Positive kernels for the spin-½ chain with Heisenberg couplings (1/2)^(r − 1) and short-range Heisenberg bonds

Each site n ∈ ℤ has a spin Sₙ of length ½ (ħ = 1), and

H = Σₙ Σᵣ J(r) Sₙ·Sₙ₊ᵣ + Σₙ [−1.5 Sₙ·Sₙ₊₁],

with J(r) = (1/2)^(r − 1) for every r ≥ 1. Bound the ground-state energy per site, e, with no cut-off on the range.

Bounds are rounded outwards (lower ones down, upper ones up), and each term of a lower bound, such as the self-energy, is rounded down. Gaps and percentages come from the printed numbers.

For a block of ℓ adjacent spins with total spin T, let Q(ℓ) = T² ≥ 0. Summed over positions, it holds each pair at distance r < ℓ with weight 2(ℓ − r), and each Sₙ² with weight ℓ. Since J = 1, 1/2, 1/4, 1/8, 1/16, 1/32, … is convex, the numbers a(ℓ) = [J(ℓ − 1) − 2J(ℓ) + J(ℓ + 1)]/2 are positive: a(4) = 1/32, a(5) = 1/64, a(6) = 1/128, a(7) = 1/256, …. Per site, the sum of a(ℓ)Q(ℓ) over ℓ ≥ 4 is ½G(0) Sₙ² + Σᵣ G(r) Sₙ·Sₙ₊ᵣ, where G equals J for r ≥ 3 and continues inwards along a straight line, G(2) = 3/8, G(1) = 1/2 and G(0) = 5/8. G is called a positive kernel because this operator is nonnegative. Odd blocks have half-integer spin and Q ≥ 3/4, so it is even at least (3/4)[a(5) + a(7) + …] ≥ 0.0156.

Taking that operator out of H leaves J − G = 1/2 at r = 1 and 1/8 at r = 2, the short-range terms, and the self-energy −(5/16) Sₙ² = −15/64. Apart from that constant, this is the sum of the translates of

K = −(1/2) (S₁·S₂ + S₂·S₃) + (1/8) S₁·S₃,

and so at least K's lowest level per site. The sectors of K begin at −0.09375 for total spin ½ (2 multiplets) and −0.21875 for 3/2 (1). So e ≥ −0.2188 − 0.2344 + 0.0156 = −0.4376.

A matrix-product state of bond dimension 24, with blocks of over 49 spins bounded piecewise by Cauchy–Schwarz, gives e ≤ −0.255. It has ⟨Q(4)⟩ = 1.97, ⟨Q(5)⟩ = 1.66, ⟨Q(6)⟩ = 1.60, ⟨Q(7)⟩ = 1.79 and ⟨Q(12)⟩ = 1.86. Its Σ a(ℓ)[⟨Q(ℓ)⟩ − min Q(ℓ)] over 4 ≤ ℓ ≤ 49 is 0.099, which is 54% of the gap from −0.255 down to −0.4376.

Using only blocks with ℓ ≥ 6 gives G(0), …, G(4) ≈ 0.2188, 0.1875, 0.15625, 0.1250, 0.0938, so J − G ≈ 0.8125, 0.3438, 0.1250, 0.0312. Sharing each remaining term unevenly among its copies on five spins gives

K = −(11/96) S₁·S₂ − (11/48) S₂·S₃ − (11/48) S₃·S₄ − (11/96) S₄·S₅ + 0.1146 S₁·S₃ + 0.1146 S₂·S₄ + 0.1146 S₃·S₅ + 0.0625 S₁·S₄ + 0.0625 S₂·S₅ + 0.0312 S₁·S₅.

The sectors of K begin at −0.2457 for total spin ½, −0.164 for 3/2 and −3/64 ≈ −0.047 for 5/2. So e ≥ −0.2457 − 0.0821 (self-energy) + 0.0039 (odd blocks) − 0.0001 (rounding of the couplings) = −0.324.

Below, couplings that fit in a cluster are bounded by minimizing over density matrices with equal left and right marginals. The longer ones are each set to their least value, −0.75 J(r), or absorbed in a kernel that equals J at those distances. It is the straight line, or an optimized one that may hold any squares of weighted sums of 25 adjacent spins and reweight the odd blocks. A gap is the distance to −0.255 as a fraction of |e| ≈ 0.255.

spins | ΣJ beyond the cluster | bond by bond | gap | straight line | gap | optimized | gap | its time
3 | 0.50 | −0.75001 | 194% | −0.4376 | 72% | −0.32501 | 27% | 0.1 s
4 | 0.25 | −0.563 | 121% | −0.32501 | 27% | −0.318 | 25% | 0.1 s
5 | 0.13 | −0.442 | 73% | −0.324 | 27% | −0.318 | 25% | 0.1 s
6 | 0.063 | −0.387 | 52% | −0.324 | 27% | −0.318 | 25% | 0.1 s
7 | 0.031 | −0.307 | 20% | −0.284 | 11% | −0.281 | 10% | 0.5 s
8 | 0.016 | −0.278 | 9.0% | −0.271 | 6.3% | −0.269 | 5.5% | 0.3 s
9 | 0.0078 | −0.273 | 7.1% | −0.269 | 5.5% | −0.268 | 5.1% | 0.6 s
10 | 0.0039 | −0.270 | 5.9% | −0.267 | 4.7% | −0.267 | 4.7% | 5 s

Altogether −0.267 ≤ e ≤ −0.255. The lower bound comes from the table's optimized entry for ten spins, by a separate certificate that is not printed. On ten spins the optimized kernel leaves a gap of 0.012, 1.3 times smaller than the 0.015 from bounding far bonds one by one. The kernels there, and the uncertified means of Sₙ·Sₙ₊ᵣ, are:

r | J | straight-line G | optimized G | mean with the optimized G | in the trial state
0 | – | 0.0117 | 0.0118 | – | –
1 | 1.0 | 0.0107 | 0.0112 | 0.124 | 0.104
2 | 0.50 | 0.0098 | 0.0104 | −0.210 | −0.254
3 | 0.25 | 0.0088 | 0.0094 | −0.387 | −0.318
4 | 0.13 | 0.0078 | 0.0084 | −0.143 | −0.062
5 | 0.063 | 0.0068 | 0.0073 | 0.123 | 0.124
6 | 0.031 | 0.0059 | 0.0062 | 0.237 | 0.125
7 | 0.016 | 0.0049 | 0.0051 | 0.123 | 0.006
8 | 0.0078 | 0.0039 | 0.0041 | −0.143 | −0.080
9 | 0.0039 | 0.0029 | 0.0030 | −0.387 | −0.070